Four bosons in a tilted quartic well, in one dimension

Four bosons (ħ = m = 1) move in the continuum on the whole line, in the potential v(x) = 0.02x⁴ − 0.12x² + 0.5x. They have the Rydberg-dressed repulsion w(r) = 1/[1 + (r/2)⁶]. E is the lowest level, and E′ the second level.

Bounds, including those on v and orbital energies, are rounded outwards (lower ones down, upper ones up); a tiny safety margin can shift even round values. Gaps come from the printed numbers.

Cutting the line at ±6 with Neumann conditions can only lower E, and v ≥ 18.599 outside. With one, two, three or four particles out there, their repulsion dropped and the rest bounded as below, the energy is at least 0.297 + 18.599 = 18.896, −0.573 + 2 × 18.599 = 36.625, −0.730 + 3 × 18.599 = 55.067 or 4 × 18.599 = 74.396. So a lower bound for |x| < 6 holds on the whole line, up to 18.896.

Inside the cuts, orbitals 1 to 5 have energies of at least −0.730, 0.123, 0.755, 1.363, 2.057. Dropping w gives E ≥ −4 × 0.730 = −2.920.

A preliminary trial state gives E ≤ 1.64. Bazley's inequality w ≥ P[P(w + c)⁻¹P]⁻¹P − c holds for any projection P and shift c > 0. If P keeps the orbital products with energy under the cutoff 1.64 + 6c, all others stay at or above 1.64, and a finite matrix gives the bound. Projected singly, the pairs in the orbitals (1,1,1,1), even or odd under exchange, would trade means for harmonic means:
pair | number | ⟨w⟩ | 1/⟨1/(w + 0.1)⟩ − 0.1
(1,1) even | 6 | 0.918 | 0.824
First order is about −2.920 + 6 × 0.918 ≈ 2.588. The cutoff 2.24 keeps 32 states and gives 1.591. The best trial state's main configurations in the first eight orbitals have these uncertified weights.
orbitals | energy | in that matrix's lowest state | in the best trial state
(1,1,1,3) | −3 × 0.730 + 0.755 = −1.435 | 0.5214 | 0.5236
(1,1,1,2) | −3 × 0.730 + 0.123 = −2.067 | 0.1673 | 0.1668
(1,1,1,4) | −3 × 0.730 + 1.363 = −0.827 | 0.1090 | 0.1144
(1,1,1,1) | −4 × 0.730 = −2.920 | 0.1029 | 0.1048
(1,1,3,3) | −2 × 0.730 + 2 × 0.755 = 0.050 | 0.0342 | 0.0339
(1,1,2,2) | −2 × 0.730 + 2 × 0.123 = −1.214 | 0.0126 | 0.0134
(1,1,1,5) | −3 × 0.730 + 2.057 = −0.133 | 0.0086 | 0.0099
all others | – | 0.0440 | 0.0332

Rayleigh–Ritz with walls at ±6 gives upper bounds, and gaps are relative to w's effect, 4.55.
c | cutoff | Neumann states | lower | upper | gap | time
0.1 | 2.24 | 32 | 1.591 | 1.640 | 1.1% | 50 ms
0.5 | 4.64 | 87 | 1.6269 | 1.6351 | 0.18% | 60 ms
1 | 7.64 | 218 | 1.6331 | 1.6344 | 0.029% | 0.096 s
2 | 13.64 | 761 | 1.63402 | 1.63423 | 0.0046% | 0.36 s
At the fixed cutoff 7.64, c = 0.05 gives 1.6292, c = 0.5 gives 1.6325, c = 1 gives 1.6331 and c = 1.1 gives only the omitted states' 7.64 − 6 × 1.1 = 1.04. Altogether 1.63402 ≤ E ≤ 1.63423.

The same method encloses the other states.
state | bound without w (inside the cuts) | main orbitals and weight | lower | upper | minus E
second level | −2.067 | (1,1,1,1), 30% | 2.20685 | 2.20710 | [0.57262, 0.57308]
third level | −1.435 | (1,1,2,3), 29% | 2.34212 | 2.34232 | [0.70789, 0.70830]

Other repulsions give:
w | E | E′ − E
0.1/[1 + (r/2)⁶] | [−2.36925, −2.36922] | [0.81782, 0.81787]
0.25/[1 + (r/2)⁶] | [−1.56073, −1.56069] | [0.72785, 0.72793]
0.5/[1 + (r/2)⁶] | [−0.28119, −0.28109] | [0.48418, 0.48437]
1.5/[1 + (r/2)⁶] | [3.06798, 3.06878] | [0.48047, 0.48183]